How much charge puts NeLi¹²⁺'s 1sσ level at −78.125?

An electron in ℝ³ has H = −½Δ − λ(10/r_A + 3/r_B) in atomic units, with A and B fixed 0.12 apart. 1sσ is the lowest level with axial angular momentum 0. We enclose the coupling λ at which its energy is −78.125.

Bounds are rounded outwards (lower ones down, upper ones up), and the denominator ⟨P·WP⟩ is rounded down. Gaps come from the printed bounds.

Put ξ = (r_A+r_B)/0.12, η = (r_B−r_A)/0.12 and ψ = e^(−0.75ξ)P(ξ,η). Times 2r_Ar_B, the equation becomes LP = λWP, with W = 1.56ξ + 0.84η ≥ 0.72 and
LP = −(ξ²−1)(P_ξξ − 1.5P_ξ) − 2ξ(P_ξ − 0.75P) − (1−η²)(P_ηη − 0.5625P) + 2ηP_η.
L is symmetric for the weight e^(−1.5ξ), under which ξ and η are independent, with ⟨ξ⟩ = 5/3, ⟨ξ²⟩ = 29/9, ⟨ξ³⟩ = 67/9, ⟨ξ⁴⟩ = 563/27, ⟨η²⟩ = 1/3, ⟨η⁴⟩ = 1/5, ⟨η⁶⟩ = 1/7 and ⟨η⁸⟩ = 1/9.

λ is the lowest eigenvalue of this problem, and Temple's bound needs a floor ρ under the second. The values of 1/λ are the eigenvalues of the attraction relative to −½Δ + 78.125. For one charge Z they are (2/25)Z times 1 (once), 1/2, 1/3, …, from hydrogen's levels at m = 0. By Weyl's inequality, the sum's second is at most A's second plus B's first. So 1/λ₂ ≤ (4/5)(1/2) + (6/25)(1), and ρ = 25/16 will do. Adding the two top ones already gives λ ≥ 25/26.

L acts as
L(1) = 0.5625 + 1.5ξ − 0.5625η²,
L(η) = 2.5625η + 1.5ξη − 0.5625η³,
L(η²) = −2 + 6.5625η² + 1.5ξη² − 0.5625η⁴,
L(ξ) = −1.5 − 1.4375ξ + 3ξ² − 0.5625ξη²,
so P = 26 + ξ + 12η + 4η² has LP = 5.125 + 37.5625ξ + 30.75η + 3ξ² + 18ξη + 11.625η² + 5.4375ξη² − 6.75η³ − 2.25η⁴ and WP = 40.56ξ + 21.84η + 1.56ξ² + 19.56ξη + 10.08η² + 6.24ξη² + 3.36η³.
Then ⟨P·LP⟩/⟨P·WP⟩ ≈ 2688.600/2559.439, the mean, is between 1.05046 and 1.05047, so λ ≤ 1.05047. The residual f = LP − 1.05WP is
5.125 − 5.0255ξ + 7.818η + 1.362ξ² − 2.538ξη + 1.041η² − 1.1145ξη² − 10.278η³ − 2.25η⁴.
Averaged over η, f² is about 28.643 − 56.825ξ + 45.065ξ² − 14.701ξ³ + 1.8550ξ⁴, and its exact coefficients give ⟨f²⟩ ≤ 8.39. The variance is at most ⟨f²/W⟩/⟨P·WP⟩, and W ≥ 0.72 puts that under 8.39/(0.72×2559.439) ≤ 0.00456. Temple's bound, mean − variance/(ρ − mean), is λ ≥ 1.05046 − 0.00456/(25/16 − 1.05047) ≥ 1.0415.

Goerisch's device recovers what W ≥ 0.72 wastes: for any polynomial w, ⟨f²/W⟩ ≤ 2⟨fw⟩ − ⟨Ww²⟩ + ⟨(f−Ww)²⟩/0.72. From 11.7 at w = 0, the best w of degrees (0,1) in ξ and η gives 7.13 (λ ≥ 1.04501), (1,2) gives 5.16 (λ ≥ 1.04652), (1,4) gives 3.35 (λ ≥ 1.04790), (2,6) gives 2.68 (λ ≥ 1.04841) and (4,8) gives 2.47 (λ ≥ 1.04857).

At w = 0, dropping any term but the 26 from 26 + ξ + 12η + 4η² leaves [0.74, 1.11] without 12η, [0.978, 1.055] without 4η² and [1.038, 1.051] without ξ.

Lehmann's method maximizes Temple's bound over all P of given degrees in ξ and η, still with ρ = 25/16. The small w has the same degrees as P, and the large w, which the gap refers to, one more in ξ and two more in η. Each row raises whichever degree turns out to help more.
degrees | λ ≥ (small w) | λ ≥ (large w) | λ ≤ | gap/λ | time
(0,0) | 0.742 | 0.968 | 1.106 | 13% | 1 ms
(0,1) | 0.988 | 1.030 | 1.055 | 2.4% | 2 ms
(0,2) | 1.0408 | 1.0468 | 1.0505 | 0.35% | 3 ms
(1,2) | 1.0468 | 1.0485 | 1.0499 | 0.13% | 7 ms
(1,3) | 1.04890 | 1.04940 | 1.04976 | 0.034% | 10 ms
(2,3) | 1.049519 | 1.049637 | 1.049724 | 0.0083% | 20 ms
(3,3) | 1.049628 | 1.049682 | 1.049720 | 0.0036% | 40 ms
(3,4) | 1.049685 | 1.049703 | 1.049719 | 0.0015% | 70 ms
(4,4) | 1.0497093 | 1.0497139 | 1.0497181 | 0.00040% | 0.1 s

By scaling, charges 10 and 3 at the distance 0.12λ have the energy (−78.125)/λ². By the virial theorem, distance times energy falls as they part, so NeLi¹²⁺ at 0.12 has 1sσ above (−78.125)/1.049713 ≥ −74.43.